Ground-state bootstrap of coupled anharmonic modes

On the whole of ℝ², with ħ = 1, H = ½(p_x² + p_y²) + V and
  V = 0.25x⁴ + 0.5y² + 0.25y⁴ − 2xy.
Bound the ground energy E₀ on both sides.

Bounds, including derived ones, are rounded outwards (lower ones down, upper ones up). Widths and growth factors come from the printed numbers, and keep two significant digits.

The ground state is invariant under (x, y) → (−x, −y). The partial derivatives of V are
  V_x = x³ − 2y
  V_y = y³ − 2x + y
Stationarity, ⟨[H, O]⟩ = 0, gives
  O = xp_x: ⟨p_x²⟩ = ⟨x⁴⟩ − 2⟨xy⟩
  O = yp_y: ⟨p_y²⟩ = ⟨y⁴⟩ − 2⟨xy⟩ + ⟨y²⟩
  O = xp_y − yp_x: −⟨x³y⟩ + ⟨xy³⟩ − 2⟨x²⟩ + ⟨xy⟩ + 2⟨y²⟩ = 0
So E₀ = ⟨ε⟩, with ε = 0.75x⁴ + 0.75y⁴ − 4xy + y².

Every state has ⟨O†O⟩ ≥ 0, and the ground state also has ⟨O†[H, O]⟩ ≥ 0, as O cannot lower its energy. For O = ∂_x + W, with a polynomial W, these are ⟨P⟩ ≥ 0 and ⟨N⟩ ≥ 0, where
  P = xV_x + W² − W_x, N = ½V_xx − 2WV_x + 0.5|∇W|², and likewise in the other variables.

From below:
  O = ∂_x + x − 0.9y: P₁ = x⁴ + x² − 3.8xy + 0.81y² − 1
  O = ∂_y − 0.9x + 1.2y: P₂ = y⁴ + 0.81x² − 4.16xy + 2.44y² − 1.2
  ε − 0.5P₁ − 0.5P₂ = 0.25x⁴ + 0.25y⁴ − 0.905x² − 0.02xy − 0.625y² + 1.1
This equals −0.17 + Σ vᵀGv, where the positive pivots of G's Gaussian elimination show that it is a sum of squares:
  v = (y², x², 1), G = [0.25, 0, −0.3195; 0, 0.25, −0.45745; −0.3195, −0.45745, 1.27], pivots ≈ 0.25, 0.25, 0.025
  v = (y, x), G = [0.014, −0.01; −0.01, 0.0099], pivots ≈ 0.014, 0.0028
Hence E₀ ≥ −0.17.

From above:
  O = ∂_x + 1.6x − 0.3y: N₃ = −3.2x⁴ + 0.6x³y + 1.5x² + 6.4xy − 1.2y² + 1.325
  O = ∂_y − 0.3x + 1.8y: N₄ = 0.6xy³ − 3.6y⁴ − 1.2x² + 7.8xy − 2.1y² + 2.165
  −ε − 0.28N₃ − 0.26N₄ = 0.146x⁴ − 0.168x³y − 0.156xy³ + 0.186y⁴ − 0.108x² + 0.18xy − 0.118y² − 0.9339
This equals −1.09 + vᵀGv:
  v = (y², xy, x², 1), G = [0.186, −0.078, −0.074, −0.059; −0.078, 0.148, −0.084, 0.09; −0.074, −0.084, 0.146, −0.054; −0.059, 0.09, −0.054, 0.1561], pivots ≈ 0.19, 0.12, 0.0018, 0.015
Hence E₀ ≤ 1.09.

Give weight 1 to x and y and weight 2 to each momentum. Both conditions, for all O up to a total weight, and stationarity, for products of two such O, form a semidefinite program in the moments. Its least and greatest ⟨H⟩ bound E₀, and its duals are checked exactly. The width between the bounds is relative to the zero-point energy, E₀ − min V ≈ 1.82.

constraints | free moments | lower | upper | width | seconds
⟨V⟩ with position moments only | 8 | −1.1787 | none | — | 0.01
weight 2, without ⟨O†[H, O]⟩ ≥ 0 | 7 | −0.13 | none | — | 0.01
weight 2 (8 operators) | 7 | −0.13 | 0.97 | 0.60 | 0.04
weight 3 (16 operators) | 15 | 0.613 | 0.81 | 0.11 | 0.07
weight 4 (30 operators) | 24 | 0.64526 | 0.701 | 0.031 | 0.2
weight 5 (50 operators) | 39 | 0.6458556 | 0.64615 | 1.6×10⁻⁴ | 0.5
weight 6 (80 operators) | 55 | 0.64586439 | 0.64586470 | 1.7×10⁻⁷ | 2

Trial states give E₀ ≤ 0.87 (Hartree product) and E₀ ≤ 0.64586448 (44 oscillator states a variable). The bootstrap's upper bound passes the first at weight 3.

With constraints left out at weight 5, each bound's distance from the opposite end of the best interval, [0.64586439, 0.64586448], grows by the factor in brackets:

restriction | lower | upper
momenta appear in no product | 0.601 (×5100) | 0.84 (×680)
no product of two momenta | 0.64528 (×66) | 0.701 (×190)
⟨O†O⟩ only to weight 4 | 0.645820 (×5.0) | 0.6529 (×25)
no O of weight 5 acts on x | 0.64547 (×44) | 0.670 (×85)
no O of weight 5 acts on y | 0.64573 (×15) | 0.672 (×92)

The same constraints bound other means. The further columns are uncertified.

mean of | certified at weight 5 | a loose optimum at weight 2, without ⟨O†[H, O]⟩ ≥ 0 | Hartree product state
x² | [0.94462, 0.94513] | 1.750 | 1.14
y² | [0.73844, 0.73881] | 1.36 | 0.87
xy | [0.60047, 0.60093] | 1.29 | 0.71
x⁴ | [1.8565, 1.8580] | 3.061 | 2.31
p_x² | [0.65560, 0.65611] | 0.48 | 0.89

The loose optimum has ⟨x⁴⟩/⟨x²⟩² = 1.00, as if |x| took a single value, while the true ratio is in [2.078, 2.083]. The covariance of x and y is in [0.60047, 0.60093], so they are correlated. The harmonic approximation min V + ½Σω, with min V ≈ −1.179 and ω ≈ 1.75, 2.66, gives 1.026, which is provably too high.